A two-dimensional donor in a magnetic field B = 20

With a fixed charge and no spin, H = ½(p + A)² − 1/r, with A = (−10y, 10x), in effective atomic units. Enclose E, the lowest level with L_z = m = −1, in the 2D continuum.

Bounds, including intermediate ones, are rounded outwards (lower ones down, upper ones up), and each ε up to which W ≥ 0 is proved is rounded down. Gaps and percentages come from the printed numbers.

In this sector H = H₀ − 1/r with H₀ = ½p² + 50r² − 10. Its transverse frequency is 10. Its spectrum in the sector starts at E₀ = 2·10 − 10 = 10.

Dropping the diamagnetic term leaves the Coulomb level n = 3/2, so E ≥ −2/9 − 10. By the diamagnetic inequality, 0.22(p + A)² − 1/r ≥ −2/0.44. The rest of H is at least 5.599, so E ≥ 1.053. The tangent 50r² ≥ 9.682 − 0.46875/r² turns |m| = 1 into 0.25 and n into 0.75, so E ≥ −1.207. Giving 0.07p² to the attraction puts its level n = 3/2 at −(2/9)/0.14. Then H₀ − 0.07p² starts at 20·√0.86 − 10 ≥ 8.547. Together, E ≥ 6.959. From above, the trial function r e^(−λr) with n = 3/2 has ⟨H⟩ = 0.5λ² − (2/3)λ − 10 + 250/λ², and λ = 4.9 gives E ≤ 9.151.

To prove E ≥ ε, show that H − ε has no negative eigenvalue. For a share t of the kinetic energy, write H − ε = [t(p² + λ²)/2 − 1/r] + W. The bracket is diagonal in the Sturmians, which are Coulomb functions with the common exponent λ and ⟨1/r⟩ = 1. Its entries are tλn − 1, with n = radial nodes + |m| + ½, so only the first few are negative. If W ≥ 0, then W ≥ WP(PWP)⁻¹PW for any projector P (Aronszajn), and with P on a few Sturmians that leaves a finite matrix. For one function φ, with w = ⟨s, Wφ⟩ on each Sturmian s, the determinant changes sign, so that one negative eigenvalue is lifted, if ⟨φ, Wφ⟩ + Σw²/(tλn − 1) < 0. Sturmians left out of a table have w = 0.

Take t = 0.1021, λ = 6 and ε = 7.113. Then H₀ − 0.05105p² starts at 20·√0.8979 − 10 ≥ 8.9515. That is at least ε + tλ²/2 = 8.9508, so W ≥ 0. For the single Sturmian φ with n = 3/2,
  Wφ = [8.0811/r − 35.113 + 50r²]φ.
The table has each operator's element between s and φ at λ = 1. By scaling, w is their sum with the weights −35.113/6 ≈ −5.8522 and 50/6³ ≈ 0.23148, plus 8.0811 for s = φ.
s (n) | overlap | r² | w | tλn − 1 | w²/(tλn − 1)
3/2 | 3/2 | 15/2 | 1.039 | −0.0811 | −13.31
5/2 | −√3/2 | −15√3/2 | 2.061 | 0.5315 | 7.992
7/2 | 0 | 15√6/4 | 2.126 | 1.1441 | 3.951
9/2 | 0 | −3√10/4 | −0.5490 | 1.7567 | 0.1716
The last column and ⟨φ, Wφ⟩ = 1.039 add up to −0.16 < 0. That lifts the bracket's only negative entry, so E ≥ 7.113.

Now P takes all Sturmians with n ≤ N. The upper bound is Rayleigh–Ritz's in the same shells, with its own λ, and both are checked in interval arithmetic.
N | functions | λ | t | lower | upper | gap/binding | seconds, given λ
3/2 | 1 | 6 | 0.1021 | 7.11 | 9.2 | 0.73 | 0.01
5/2 | 2 | 8 | 0.0683 | 7.118 | 7.57 | 0.16 | 0.01
7/2 | 3 | 6.5 | 0.09155 | 7.128 | 7.25 | 0.043 | 0.01
11/2 | 5 | 10 | 0.04775 | 7.12915 | 7.1362 | 0.0025 | 0.01
15/2 | 7 | 8 | 0.06806 | 7.12921 | 7.12975 | 1.9e-4 | 0.01
21/2 | 10 | 8 | 0.06806 | 7.12929 | 7.129423 | 4.6e-5 | 0.01
29/2 | 14 | 12 | 0.034 | 7.12941255 | 7.12941300 | 1.6e-7 | 0.009
The binding energy obeys 2.87058700 ≤ E₀ − E ≤ 2.87058745, and relative gaps use its lower end. The earlier lower bounds fall short of the best upper one by 604% (free atom), 212% (diamagnetic inequality), 290% (tangent), 5.9% (shared kinetic energy) and 0.57% (one-function projection). For a host like InAs (mass 0.023, permittivity 15) the energy unit is 2.78 meV, so this level lies about 7.98 meV below E₀ at 11.1 T.

At N = 21/2 and λ = 8, a small t leaves more Sturmians with tλn < 1, and a large t makes W ≥ 0 fail sooner:
t | 1/(tλ) | W ≥ 0 is proved up to ε = | lower
0.007 | 17.9 | 9.705 | none found
0.02 | 6.25 | 9.158 | 7.119
0.04 | 3.13 | 8.315 | 7.1263
0.06806 | 1.84 | 7.1294 | 7.12929
0.13 | 0.962 | 4.494 | 4.49

The best Ritz function's moments (uncertified), with the first trial's in brackets, are ⟨1/r⟩ ≈ 2.94 (3.27) and ⟨r²⟩ ≈ 0.186 (0.208).

Varying B:
B | E₀ | binding at least | at most
7 | 3.5 | 1.7279 | 1.7280
14 | 7 | 2.4133 | 2.4134
20 | 10 | 2.8705 | 2.8706
28 | 14 | 3.3836 | 3.3837

The sector's lowest level of H + gr² is concave in g, and its slope is the mean ⟨r²⟩. So the chords between lower bounds at ±g and E ≤ 7.12941300 enclose that mean.
g | lower at g | lower at −g | mean ≥ | ≤
20 | 10.54800301 | 2.95697171 | 0.170 | 0.209
2 | 7.49790231 | 6.75375872 | 0.1842 | 0.1879
0.1 | 7.14800368 | 7.11080351 | 0.18590 | 0.18610
The magnetic moment is −dE/dB = 0.5 − 5⟨r²⟩, so it lies between −0.4305 and −0.4295.